How much do the electrons of U⁶⁸⁺ repel?

U⁶⁸⁺ (chromium-like uranium) has 24 electrons and a fixed nucleus, with H = Σᵢ(−½∇ᵢ² − 92/rᵢ) + W (continuum, nonrelativistic, atomic units), where W sums 1/rᵢⱼ over 276 pairs. Bound ⟨W⟩ and ⟨Σ1/rᵢ⟩ in an exact ground state, of energy E.

Bounds are rounded outwards (lower ones down, upper ones up). The gap and percentages come from the printed numbers.

The Hartree–Fock determinant [Ar] 3d⁶ ⁵D gives E ≤ −20978. So for any number t, a lower bound L on H + tW gives, in the ground state, t⟨W⟩ ≥ L − E ≥ L + 20978. Smearing the 24 electrons to Gaussians of width s lowers their repulsion, and their difference from a screening charge (charges q shaped like exp(−r²/a²)) has a positive Coulomb energy. Dropping that square gives Onsager's inequality W ≥ Σᵢu(rᵢ) − D, with u(r) = maxₛ[Σq erf(r/√(a² + s²))/r − 1/(√(2π)s)] and D = ΣΣqq′/√(π(a² + a′²)). That leaves independent electrons, whose lowest levels we add up. At t = 0, (q, a) = (2, 0.017), (6.5, 0.049), (15.3, 0.13) gives D ≤ 2510.16 (the unrounded sum of self-energies near 93.9, 344, 718 and cross terms near 283, 263, 808). At a few radii, with one term for each Gaussian and the smeared electron's self-energy last, adding the terms as rounded:

r | best s | u(r) | screened charge 92 − ru
0.01 | 0.011 | 103 + 144 + 132 − 36 = 343 | 88.6
0.02 | 0.014 | 80 + 137 + 131 − 28 = 320 | 85.6
0.05 | 0.023 | 39.5 + 105.1 + 124.8 − 17.3 = 252.1 | 79.4
0.1 | 0.039 | 20.0 + 63.4 + 107.5 − 10.2 = 180.7 | 73.9
0.2 | 0.075 | 10.0 + 32.4 + 71.9 − 5.3 = 109.0 | 70.2

Lower bounds on the filled levels of −½∇² − 92/r + u are 1s² −3904.62, 2s² −828.14, 2p⁶ −810.43, 3s² −324.86, 3p⁶ −316.83, 3d⁶ −302.50, so E ≥ −18693.80 − 2510.16 ≥ −21204. That gap, 226 or 1.1% of the upper bound's size, gets divided by t, so t can't be small, while a large t distorts the atom.

The ground state's kinetic energy is |E| (virial theorem), so rescaling it gives the sharper 2|E| − t⟨W⟩ ≤ 2√(|E||L|). As |E| − √(|E||L|) grows with |E| here, 20978 may stand for |E|. The table shows both versions.

t | L | ⟨W⟩, plain | ⟨W⟩, rescaled
−1 | −23512 | ≤ 2534 | ≤ 2462
−0.95 | −23391 | ≤ 2540 | ≤ 2471
−0.7 | −22796 | ≤ 2598 | ≤ 2544
−0.5 | −22330 | ≤ 2704 | ≤ 2662
−0.2 | −21648 | ≤ 3350 | ≤ 3324
0.3 | −20556 | ≥ 1406 | ≥ 1413
0.7 | −19724 | ≥ 1791 | ≥ 1819
1 | −19125 | ≥ 1853 | ≥ 1895
1.5 | −18175 | ≥ 1868 | ≥ 1935
2 | −17288 | ≥ 1845 | ≥ 1934
3 | −15732 | ≥ 1748 | ≥ 1874

At t = −1, the repulsion is gone, and L = −92²(2/2 + 8/8 + 14/18). Hence ⟨W⟩ ≤ 2(20978 − √(20978 × 23512))/(−1) ≤ 2462.

At t = 1.5, with u and D multiplied by 2.5, (q, a) = (1.9, 0.017), (7.2, 0.054), (14.8, 0.17) gives 2.5D ≤ 5285.54 (the unrounded sum of self-energies near 212, 957, 1285 and cross terms near 682, 464, 1685) and, per electron, the lower bounds 1s² −3502.84, 2s² −546.00, 2p⁶ −508.79, 3s² −147.30, 3p⁶ −133.19, 3d⁶ −107.42, so H + tW ≥ −12888.68 − 5285.54 ≥ −18175. Hence ⟨W⟩ ≥ 2(20978 − √(20978 × 18175))/1.5 ≥ 1935.

So 1935 ≤ ⟨W⟩ ≤ 2462, around the determinant's 2401. The width is 22% of that value and 2.3 times the energy gap, and rescaling removed 21% of the plain interval. The virial theorem also gives 92⟨Σ1/rᵢ⟩ = ⟨W⟩ + 2|E|, so ⟨Σ1/rᵢ⟩ is between (1935 + 41956)/92 ≥ 477.0 and (2462 + 42408)/92 ≤ 487.8. The determinant has 2 × 91.46 + 2 × 21.83 + 6 × 21.83 + 2 × 8.99 + 6 × 8.92 + 6 × 8.85 ≈ 482.2, subshell by subshell. The ratio of repulsion to nuclear attraction, ⟨W⟩/(⟨W⟩ + 2|E|), lies between 0.043 and 0.056.